Temple's inequality for two bosons and an impurity on an open chain of three sites

The bonds ⟨ij⟩ are 1–2, 2–3. Two bosons hop with amplitude −t and an impurity with −t′. Two bosons on one site have energy U, and each boson on the impurity's site adds V. Enclose the lowest eigenvalue E₀ for
  (a) t = 3; t′ = 4; U = −2; V = 2
  (b) t = 2; t′ = 2; U = −2; V = 3

Bounds on energies and overlaps are rounded outwards (lower ones down, upper ones up). Percentages come from the rounded numbers as printed.

(a) Let ψ depend on the particles' sites, in the order named. No off-diagonal element is positive, so by Perron–Frobenius some ground state is nonnegative and has every symmetry. Up to the site permutation (1 3), and exchanging the bosons, the amplitudes (with their weights) are ψ₁ on [1,1,1] (2), ψ₂ on [1,1,2] (2), ψ₃ on [1,1,3] (2), ψ₄ on [1,2,1] (4), ψ₅ on [1,2,2] (4), ψ₆ on [1,2,3] (4), ψ₇ on [1,3,1] (4), ψ₈ on [1,3,2] (2), ψ₉ on [2,2,1] (2), ψ₁₀ on [2,2,2] (1). The weight w counts the configurations that share an amplitude. H is symmetric for the squared norm Σ wψ², and ⟨H⟩ = Σ wψ(Hψ)/Σ wψ². On the amplitudes, H acts as
  (Hψ)₁ = 2ψ₁ − 4ψ₂ − 6ψ₄
  (Hψ)₂ = −4ψ₁ − 2ψ₂ − 4ψ₃ − 6ψ₅
  (Hψ)₃ = −4ψ₂ − 2ψ₃ − 6ψ₆
  (Hψ)₄ = −3ψ₁ + 2ψ₄ − 4ψ₅ − 3ψ₇ − 3ψ₉
  (Hψ)₅ = −3ψ₂ − 4ψ₄ + 2ψ₅ − 4ψ₆ − 3ψ₈ − 3ψ₁₀
  (Hψ)₆ = −3ψ₃ − 4ψ₅ − 3ψ₇ − 3ψ₉
  (Hψ)₇ = −3ψ₄ − 3ψ₆ + 2ψ₇ − 4ψ₈
  (Hψ)₈ = −6ψ₅ − 8ψ₇
  (Hψ)₉ = −6ψ₄ − 6ψ₆ − 2ψ₉ − 4ψ₁₀
  (Hψ)₁₀ = −12ψ₅ − 8ψ₉ + 2ψ₁₀

Delete row and column 5. What is left maps (2, 3, 4, 2, 3, 2, 2, 5, 3) to (−20, −30, −38, −23, −33, −19, −16, −52, −34), so none of its levels is below the smallest entry-by-entry ratio of the second vector to the first (Barta). By interlacing, the second level of these equations is at least β = −23/2. Then ⟨(H − E₀)(H − β)⟩ ≥ 0 gives E₀ ≥ ⟨H⟩ − σ²/(β − ⟨H⟩), for a state of variance σ² with ⟨H⟩ < β (Temple), while E₀ ≤ ⟨H⟩.

ψ = (1, 3, 2, 2, 3, 2, 1, 2, 4, 4) has Hψ = (−22, −36, −28, −26, −37, −33, −18, −26, −48, −60), and
  ⟨ψ|ψ⟩ = 2 + 18 + 8 + 16 + 36 + 16 + 4 + 8 + 32 + 16 = 156
  ⟨ψ|Hψ⟩ = −44 − 216 − 112 − 208 − 444 − 264 − 72 − 104 − 384 − 240 = −2088
  ⟨Hψ|Hψ⟩ = 968 + 2592 + 1568 + 2704 + 5476 + 4356 + 1296 + 1352 + 4608 + 3600 = 28520
So ⟨H⟩ = −2088/156 = −174/13 ≤ −13.3846 and σ² = 28520/156 − (2088/156)² ≈ 3.6726. In terms of the three sums, Temple's bound is (β⟨ψ|Hψ⟩ − ⟨Hψ|Hψ⟩)/(β⟨ψ|ψ⟩ − ⟨ψ|Hψ⟩), so E₀ ≥ [−(23/2)·(−2088) − 28520]/[−(23/2)·156 + 2088] = −46/3 ≥ −15.3334.

ψ = (5, 10, 8, 7, 10, 9, 5, 7, 13, 14) has Hψ = (−72, −132, −110, −95, −137, −118, −66, −100, −178, −196), and
  ⟨ψ|ψ⟩ = 50 + 200 + 128 + 196 + 400 + 324 + 100 + 98 + 338 + 196 = 2030
  ⟨ψ|Hψ⟩ = −720 − 2640 − 1760 − 2660 − 5480 − 4248 − 1320 − 1400 − 4628 − 2744 = −27600
  ⟨Hψ|Hψ⟩ = 10368 + 34848 + 24200 + 36100 + 75076 + 55696 + 17424 + 20000 + 63368 + 38416 = 375496
So ⟨H⟩ = −27600/2030 = −2760/203 ≤ −13.5960 and σ² = 375496/2030 − (27600/2030)² ≈ 0.1206. Then E₀ ≥ [−(23/2)·(−27600) − 375496]/[−(23/2)·2030 + 27600] ≥ −13.6536. This state's squared overlap with the ground state is at least (β − ⟨H⟩)/(β − E₀) (Eckart), and so by the lower bound at least 0.973.

Hence −13.6536 ≤ E₀ ≤ −13.5960, a gap of 0.50% of the trial energy's depth below the best unsymmetrized configuration (at −2). Numerically (uncertified) E₀ ≈ −13.6043, so the lower bound has 86% of the slack.

(b) Now
  (Hψ)₁ = 4ψ₁ − 2ψ₂ − 4ψ₄
  (Hψ)₂ = −2ψ₁ − 2ψ₂ − 2ψ₃ − 4ψ₅
  (Hψ)₃ = −2ψ₂ − 2ψ₃ − 4ψ₆
  (Hψ)₄ = −2ψ₁ + 3ψ₄ − 2ψ₅ − 2ψ₇ − 2ψ₉
  (Hψ)₅ = −2ψ₂ − 2ψ₄ + 3ψ₅ − 2ψ₆ − 2ψ₈ − 2ψ₁₀
  (Hψ)₆ = −2ψ₃ − 2ψ₅ − 2ψ₇ − 2ψ₉
  (Hψ)₇ = −2ψ₄ − 2ψ₆ + 3ψ₇ − 2ψ₈
  (Hψ)₈ = −4ψ₅ − 4ψ₇
  (Hψ)₉ = −4ψ₄ − 4ψ₆ − 2ψ₉ − 2ψ₁₀
  (Hψ)₁₀ = −8ψ₅ − 4ψ₉ + 4ψ₁₀

Delete row and column 6. What is left maps (2, 4, 2, 2, 3, 1, 3, 4, 4) to (−8, −28, −12, −14, −17, −7, −16, −24, −24), so β = −7.

ψ = (1, 3, 3, 2, 2, 3, 1, 2, 4, 3) has Hψ = (−10, −22, −24, −10, −20, −20, −11, −12, −34, −20), and
  ⟨ψ|ψ⟩ = 2 + 18 + 18 + 16 + 16 + 36 + 4 + 8 + 32 + 9 = 159
  ⟨ψ|Hψ⟩ = −20 − 132 − 144 − 80 − 160 − 240 − 44 − 48 − 272 − 60 = −1200
  ⟨Hψ|Hψ⟩ = 200 + 968 + 1152 + 400 + 1600 + 1600 + 484 + 288 + 2312 + 400 = 9404
So ⟨H⟩ = −1200/159 = −400/53 ≤ −7.5471 and σ² = 9404/159 − (1200/159)² ≈ 2.1849. Then E₀ ≥ [−7·(−1200) − 9404]/[−7·159 + 1200] = −1004/87 ≥ −11.5403.

ψ = (4, 11, 11, 6, 8, 10, 4, 7, 15, 11) has Hψ = (−30, −84, −84, −44, −66, −76, −34, −48, −116, −80), and
  ⟨ψ|ψ⟩ = 32 + 242 + 242 + 144 + 256 + 400 + 64 + 98 + 450 + 121 = 2049
  ⟨ψ|Hψ⟩ = −240 − 1848 − 1848 − 1056 − 2112 − 3040 − 544 − 672 − 3480 − 880 = −15720
  ⟨Hψ|Hψ⟩ = 1800 + 14112 + 14112 + 7744 + 17424 + 23104 + 4624 + 4608 + 26912 + 6400 = 120840
So ⟨H⟩ = −15720/2049 = −5240/683 ≤ −7.6720 and σ² = 120840/2049 − (15720/2049)² ≈ 0.1150. Then E₀ ≥ [−7·(−15720) − 120840]/[−7·2049 + 15720] = −400/51 ≥ −7.8432. This state's squared overlap with the ground state is at least 0.796.

Hence −7.8432 ≤ E₀ ≤ −7.6720, a gap of 3.0% of the trial energy's depth below the best unsymmetrized configuration (at −2). Numerically E₀ ≈ −7.6796, so the lower bound has 96% of the slack.